Free energy of the lattice gas on the honeycomb lattice with second neighbours

The infinite honeycomb lattice with second neighbours has sites A and B in each cell (x,y). With a bare letter meaning cell 0, the bonds of type 1 are the translates of A–B, A–B(−1,0) and A–B(0,−1); those of type 2 are the translates of A–A(1,0), A–A(0,1), A–A(1,−1), B–B(1,0), B–B(0,1) and B–B(1,−1). Each site holds n = 0 or 1 particles. The Boltzmann weight has a factor (5/2)^(nᵢnⱼ) for each bond of type 1, (1/5)^(nᵢnⱼ) for each bond of type 2 and (1/2)^nᵢ for each site. Z sums these weights on a box of N sites with free boundaries. Bound p = lim (ln Z)/N, which is −βf per site.

Bounds are rounded outwards (lower ones down, upper ones up). Gaps and percentages come from the printed numbers.

Give the states 0, 1 independent probabilities (11/13, 2/13) on every site. By Gibbs–Bogoliubov, p is at least any state's entropy plus its mean log weight, here 0.4293 + (6/169) ln(5/2) + (12/169) ln(1/5) + (2/13) ln(1/2), so p ≥ 0.2409.

Order the sites by y, then x, then letter, and write the weight as a product of one factor W per site, which depends on that site and on a few earlier ones, its shield. Summing over the last site turns its W into a number R(shield), and so on backwards, so each site multiplies Z by between min R and max R. Moving a positive factor from some sites in one W to their translates in another leaves p unchanged, and can make R more even. Each site is numbered 0, and its shield 1, 2, … is the first k of its list, but always includes those before the semicolon, with which it interacts.
A: B(−1,0), A(−1,0), A(1,−1), B(0,−1), A(0,−1); B(1,−1), A(2,−1), B(2,−1), B(−2,0), A(3,−1), A(−2,0)
B: A, B(−1,0), B(1,−1), B(0,−1); B(2,−1), A(2,−1), A(1,−1), A(3,−1), A(−1,0), B(3,−1), B(−2,0)

With nothing moved, only the sites that interact with site 0 matter.
A: W = (5/2)^(n₀n₁ + n₀n₄) · (1/5)^(n₀n₂ + n₀n₃ + n₀n₅) · (1/2)^n₀. The 32 sums run from R(01101) = 1 + 1/250 = 251/250 to R(10010) = 1 + 25/8 = 33/8.
B: W = (5/2)^(n₀n₁) · (1/5)^(n₀n₂ + n₀n₃ + n₀n₄) · (1/2)^n₀, so R(0000) = 3/2, R(0001) = R(0010) = R(0100) = 11/10, R(0011) = R(0101) = R(0110) = 51/50, R(0111) = 1 + 1/250 = 251/250, R(1000) = 1 + 5/4 = 9/4, R(1001) = R(1010) = R(1100) = 5/4, R(1011) = R(1101) = R(1110) = 21/20, R(1111) = 101/100.
Hence 251/250 × 251/250 ≤ e^(2p) ≤ 33/8 × 9/4, and 0.003 ≤ p ≤ 1.114.

At k = 4, move factors from 2 of A to 0 of A; 4 of A to 0 of B; 3 of B to 0 of B; 4 of B to 0 of B; 3,4 of A to 0,1 of A and 4,5 of A to 0,1 of B.
A: W = (5/2)^(n₀n₁ + n₀n₄) · (1/5)^(n₀n₂ + n₀n₃ + n₀n₅) · (1/2)^n₀ · (5/7)^(n₀ + n₀n₁ − n₂ − n₃n₄ − n₄n₅) · (5/8)^n₄. The 32 sums run from R(00101) = 1 + 0.014 = 1.014 to R(11111) = 1.715 + 0.022 = 1.737.
B: W = (5/2)^(n₀n₁) · (1/5)^(n₀n₂ + n₀n₃ + n₀n₄) · (1/2)^n₀ · (8/5)^n₀ · (3/4)^(2n₀ − n₃ − n₄) · (5/7)^(n₀n₁), so R(0000) = 1.450, R(0001) = R(0010) = 1.453, R(0011) = 1.810, R(0100) = 1 + 0.090 = 1.090, R(0101) = R(0110) = 1.357, R(0111) = 1.784, R(1000) = 1.804, R(1001) = R(1010) = 1.548, R(1011) = 1.778 + 0.057 = 1.835, R(1100) = 1.161, R(1101) = R(1110) = 1.376, R(1111) = 1.789.
Hence, rounding outwards, 1.014 × 1.090 ≤ e^(2p) ≤ 1.737 × 1.835, and 0.050 ≤ p ≤ 0.580.

Next, arbitrary moved factors are optimized for each side separately, the lower one by a local search. The upper bound is then the Markov entropy decomposition, which replaces the entropy per site by that of a site given its shield. Gaps are relative to Δ = p + 0.5169, the gain over uniformly random states, which is 0.817 at the midpoint of the best bounds.
k | shield states | p ≥ | p ≤ | gap/Δ | time
4 | 48 | 0.269 | 0.330 | 7.5% | 0.2 s
5 | 64 | 0.269 | 0.320 | 6.2% | 0.2 s
6 | 128 | 0.288 | 0.319 | 3.8% | 0.3 s
7 | 256 | 0.296 | 0.309 | 1.6% | 0.4 s
8 | 512 | 0.2968 | 0.3068 | 1.2% | 0.8 s
9 | 1,024 | 0.2968 | 0.3048 | 0.98% | 2 s
10 | 2,048 | 0.2968 | 0.3041 | 0.89% | 6 s
11 | 4,096 | 0.2968 | 0.3027 | 0.72% | 49 s

Adding A(2,−1) for A and A(1,−1) for B at k = 7 divides the gap by 2.4, while adding A(3,−1) for A and B(3,−1) for B at k = 10 removes 8.8% of it. The Bethe approximation, 0.3206, lies 2.2% of Δ above the best upper bound. At k = 8, the upper bound is 1.114 with nothing moved, 0.5097 with one-site factors, 0.3105 with pairs, 0.3069 with triples and 0.3068 with four-site factors, as with all factors.

The local distribution that attains the k = 11 upper bound has, uncertified, ⟨nᵢnⱼ⟩ = 0.050 on type 1, ⟨nᵢnⱼ⟩ = 0.014 on type 2 and ⟨nᵢ⟩ = 0.192, against 0.024, 0.024 and 0.154 in the product state. With the weight (1/2)^(nᵢ) changed to w^(nᵢ), the bounds on p are these.
w | product state ≥ | k = 8 ≥ | k = 8 ≤
1/5 | 0.129 | 0.1569 | 0.1600
1/3 | 0.185 | 0.2268 | 0.2338
2/5 | 0.209 | 0.2564 | 0.2650
1/2 | 0.240 | 0.2968 | 0.3068
3/5 | 0.269 | 0.331 | 0.344
2/3 | 0.287 | 0.352 | 0.367
4/5 | 0.319 | 0.391 | 0.408